17 free fermions in a pentomino

· · A
B C D
E · ·

A to E are unit squares. Spinless fermions fill the lowest 17 levels λₙ of the continuum −∇² in their union, which has hard walls. Bound each level and the total energy. Which level is sin πx sin πy?

Bounds are rounded outwards (lower ones down, upper ones up). Gaps and percentages come from the printed bounds.

With area 5, the Li–Yau bound on the sum is 2π×17²/5 ≥ 363.1. Cutting the region into rectangles, and freeing each side that isn't entirely wall, lowers every level. A rectangle's levels are π² times the sum of (half-waves/length)² along x and y:

piece | size | hard on | levels/π²
AD | 1×2 | right, bottom, top | (1/2)² + (1/2)² = 1/2; (1/2)² + 1 = 5/4; (1/2)² + (3/2)² = 5/2; (3/2)² + (1/2)² = 5/2; (3/2)² + 1 = 13/4; (1/2)² + 2² = 17/4; (3/2)² + (3/2)² = 9/2; too high: (3/2)² + 2² = 25/4
BE | 1×2 | left, bottom, top | (1/2)² + (1/2)² = 1/2; (1/2)² + 1 = 5/4; (1/2)² + (3/2)² = 5/2; (3/2)² + (1/2)² = 5/2; (3/2)² + 1 = 13/4; (1/2)² + 2² = 17/4; (3/2)² + (3/2)² = 9/2; too high: (3/2)² + 2² = 25/4
C | 1×1 | bottom, top | 0 + 1 = 1; 1 + 1 = 2; 0 + 2² = 4; too high: 1 + 2² = 5

Hard partitions raise every level:

piece | size | levels/π²
A, E | 1×1 | 1 + 1 = 2; 1 + 2² = 5; 2² + 1 = 5; too high: 2² + 2² = 8
BCD | 3×1 | (1/3)² + 1 = 10/9; (2/3)² + 1 = 13/9; 1 + 1 = 2; (4/3)² + 1 = 25/9; (5/3)² + 1 = 34/9; (1/3)² + 2² = 37/9; (2/3)² + 2² = 40/9; 1 + 2² = 5; 2² + 1 = 5; (4/3)² + 2² = 52/9; (7/3)² + 1 = 58/9; too high: (5/3)² + 2² = 61/9

Crouzeix–Raviart levels μₙ on triangles of diameter at most h give 1/λₙ ≤ 1/μₙ + (0.1893h)² (Liu). This proves λ₁₉ ≥ 64.9, which lets the Lehmann–Goerisch method turn 18 piecewise polynomial Ritz functions into lower bounds. Level by level, there are four lower bounds and two upper ones:

n | ≥ cut | ≥ enclosing 3×3 box | ≥ Liu | ≥ Lehmann | ≤ Ritz | ≤ partitioned
1 | 4.93 | 2.19 | 8.99 | 9.04292 | 9.04295 | 10.97
2 | 4.93 | 5.48 | 10.10 | 10.16009 | 10.16011 | 14.26
3 | 9.86 | 5.48 | 14.23 | 14.27504 | 14.27505 | 19.74
4 | 12.33 | 8.77 | 16.97 | 17.04797 | 17.04798 | 19.74
5 | 12.33 | 10.96 | 19.64 | 19.73920 | 19.73921 | 19.74
6 | 19.73 | 10.96 | 25.36 | 25.52682 | 25.52684 | 27.42
7 | 24.67 | 14.25 | 30.46 | 30.69748 | 30.69751 | 37.29
8 | 24.67 | 14.25 | 30.93 | 31.21240 | 31.21247 | 40.58
9 | 24.67 | 18.64 | 34.42 | 34.76047 | 34.76058 | 43.87
10 | 24.67 | 18.64 | 39.90 | 40.28331 | 40.28352 | 49.35
11 | 32.07 | 19.73 | 43.47 | 43.92210 | 43.92231 | 49.35
12 | 32.07 | 21.93 | 43.64 | 44.00566 | 44.00593 | 49.35
13 | 39.47 | 21.93 | 46.38 | 46.83441 | 46.83474 | 49.35
14 | 41.94 | 27.41 | 48.81 | 49.34773 | 49.34812 | 49.35
15 | 41.94 | 27.41 | 48.81 | 49.34773 | 49.34812 | 49.35
16 | 44.41 | 28.51 | 52.84 | 53.55695 | 53.55754 | 57.03
17 | 44.41 | 28.51 | 57.45 | 58.33981 | 58.34108 | 63.61

Below, bracketing sums the cut and partitioned columns, and the finer Liu row and the last row sum theirs. The other rows are separate runs. Rows with a polynomial degree use Lehmann–Goerisch and Ritz, on meshes that are plain or graded towards the re-entrant corners. Liu's totals are compared with the last upper bound.

method | size | total ≥ | total ≤ | gap/upper | time
bracketing | 3 and 3 pieces | 439 | 651 | 33% | –
Liu, h = 0.25 | 456 edges | 502.2 | – | 13% | 90 ms
Liu, h = 0.063 | 7584 edges | 572.4 | – | 0.99% | 1.4 s
degree 2 | 137 functions | 492 | 593 | 17% | 20 ms
degree 3 | 325 functions | 572.3 | 579.8 | 1.3% | 40 ms
degree 3, graded | 529 functions | 574.4 | 579.2 | 0.83% | 50 ms
degree 5, graded | 2101 functions | 578.1000 | 578.1041 | 0.00071% | 0.2 s

The function sin πx sin πy vanishes on every grid line, so 2π² = 19.739… is an exact level. Only the enclosure of λ₅ contains it, so it is that level, and simple. It has 5 nodal domains, which is all that Courant's theorem allows.